Freezing one spin at a time: a lower bound for a C₁₄H₁₂ dianion with two hexagons in the Hubbard model

The neutral parent is C₁₄H₁₂, with the SMILES C=CC1=C2C(=C)C=CC(=C)C2=CC=C1. Its 14 carbons, numbered in that order, have one π orbital each, and the 15 bonds are 1–2–3–4–5–6, 7–8–9–10, 11–12–13–14, 3–14, 4–11, 5–7 and 9–11. The Hamiltonian is H = −t Σ hᵢⱼ + U Σ nᵢ↑nᵢ↓, where hᵢⱼ = Σσ (c†ᵢσ cⱼσ + h.c.) hops along a bond. Here t = 1 and U = 3, so energies are in units of t.

We bound E₀, the lowest energy of this finite lattice model with 16 π electrons, from below using only 14×14 matrices.

Bounds are rounded outwards (lower ones down, upper ones up), unless marked “about”. Gaps and percentages come from the printed numbers.

The Hückel levels are ±2.438, ±1.827, ±1.618, ±1.263, ±1, ±0.618 and ±0.356, so 16 free electrons close a shell below a gap of 0.262. Minimizing the one-body part and the interaction separately gives about −11.53. From above, the best determinant found, with Sᶻ = 1, gives −4.201 and a matrix-product state of bond dimension 200 gives E₀ ≤ −5.645, a correlation energy of 1.444.

Every multiplet has a state with eight electrons of each spin. Write H = H↑ + H↓, where H↑ has the up spins' one-body terms and half of the interaction. The down electrons don't move in H↑ (a Falicov–Kimball model), so its minimum is found by freezing them on eight atoms, raising those by 1.5, and filling the lowest eight levels. H↓ has the same minimum. There are 3,003 patterns, and all were bounded in interval arithmetic in 0.3 s. These are the lowest eight and the highest two. A bond is cut if just one of its ends holds a frozen electron.

frozen on | equivalent patterns | bonds cut | moving electrons there | energy ≥
{2, 4, 5, 7, 9, 11, 12, 14} | 1 | 10 | 3.02 | −3.4331
{2, 3, 4, 5, 7, 9, 12, 14} | 1 | 10 | 3.03 | −3.4285
{2, 3, 4, 5, 9, 11, 12, 14} | 1 | 7 | 3.04 | −3.4257
{2, 4, 5, 9, 11, 12, 13, 14} | 1 | 8 | 3.06 | −3.4184
{2, 4, 5, 7, 9, 12, 13, 14} | 1 | 11 | 3.05 | −3.4159
{2, 3, 4, 7, 9, 11, 12, 14} | 1 | 8 | 3.02 | −3.4151
{2, 4, 7, 9, 11, 12, 13, 14} | 1 | 9 | 3.04 | −3.4094
{1, 3, 4, 5, 8, 9, 11, 13} | 1 | 10 | 3.03 | −3.4065
{1, 2, 6, 7, 8, 10, 13, 14} | 1 | 7 | 3.55 | −2.3605
{1, 2, 5, 6, 7, 8, 9, 10} | 1 | 3 | 3.53 | −2.3342

With {2, 4, 5, 7, 9, 11, 12, 14} frozen, the filled levels are −1.518, −1.162, −0.803, −0.647, −0.277, −0.213, 0.217 and 0.970, and the next is 1.724. Before rounding, the filled levels add up to the table's first energy, so E₀ ≥ 2×(−3.4331) = −6.8662. That closes 79% of the distance from −11.53 to the upper bound and leaves 85% of the correlation energy.

Nothing yet makes the frozen and the moving electrons share one density, as the two spins do at Sᶻ = 0 in any multiplet. Adding Σ wᵢ(nᵢ↑ − nᵢ↓) to H↑ and subtracting it from H↓ leaves H unchanged, and keeps the halves mirror images. A moving electron now pays wᵢ and a frozen one −wᵢ. The table gives densities per spin and atom for the pattern above, each rounded on its own, and tuned values of w, with w₁ = 0.

atom | frozen | moving | trial state | w
1 | 0 | 0.84 | 0.58 | 0
2 | 1 | 0.25 | 0.57 | −0.08
3 | 0 | 0.74 | 0.59 | −0.11
4 | 1 | 0.41 | 0.56 | −0.1
5 | 1 | 0.50 | 0.57 | −0.12
6 | 0 | 0.94 | 0.58 | 0.07
7 | 1 | 0.43 | 0.56 | −0.08
8 | 0 | 0.79 | 0.56 | −0.07
9 | 1 | 0.35 | 0.57 | −0.11
10 | 0 | 0.90 | 0.59 | 0.05
11 | 1 | 0.52 | 0.56 | −0.11
12 | 1 | 0.30 | 0.59 | −0.07
13 | 0 | 0.76 | 0.55 | −0.1
14 | 1 | 0.25 | 0.57 | −0.07

lowest patterns now | bonds cut | filled levels' sum ≥ | Σw over the pattern | energy ≥
{1, 2, 4, 7, 9, 10, 12, 14} | 12 | −3.5918 | −0.46 | −3.1318
{3, 5, 6, 8, 9, 10, 11, 13} | 10 | −3.6313 | −0.5 | −3.1313
{1, 2, 3, 4, 7, 9, 12, 14} | 10 | −3.7501 | −0.62 | −3.1301
{3, 5, 6, 8, 10, 11, 12, 13} | 11 | −3.5896 | −0.46 | −3.1296
{2, 5, 6, 8, 9, 10, 11, 14} | 9 | −3.5693 | −0.44 | −3.1293
{3, 5, 6, 7, 8, 10, 11, 13} | 11 | −3.5989 | −0.47 | −3.1289

So E₀ ≥ 2×(−3.1318) = −6.2636, and the gap shrinks by 49%, to 43% of the correlation energy. For other U and electron numbers N the same steps give:

U | N | a lowest pattern at w = 0 | bonds cut | E₀ ≥ | with tuned w | E₀ ≤ (determinant)
−4 | 16 | {1, 3, 5, 6, 8, 10, 11, 13} | 14 | −41.301 | −41.147 | −38.532
0.5 | 16 | {2, 3, 5, 9, 11, 12, 13, 14} | 8 | −15.500 | −15.275 | −15.177
2 | 16 | {2, 3, 4, 5, 9, 11, 12, 14} | 7 | −10.041 | −9.557 | −8.393
4 | 16 | {2, 4, 5, 7, 9, 11, 12, 14} | 10 | −3.958 | −3.284 | −0.587
8 | 16 | {2, 3, 4, 5, 9, 11, 12, 14} | 7 | 6.071 | 6.839 | 10.253
16 | 16 | {2, 3, 4, 5, 9, 11, 12, 14} | 7 | 23.406 | 24.096 | 27.414
3 | 14 | {1, 3, 5, 8, 10, 11, 13} | 15 | −11.159 | −11.159 | −8.705
3 | 18 | {3, 4, 5, 7, 8, 9, 11, 12, 13} | 5 | −1.958 | −0.889 | 1.124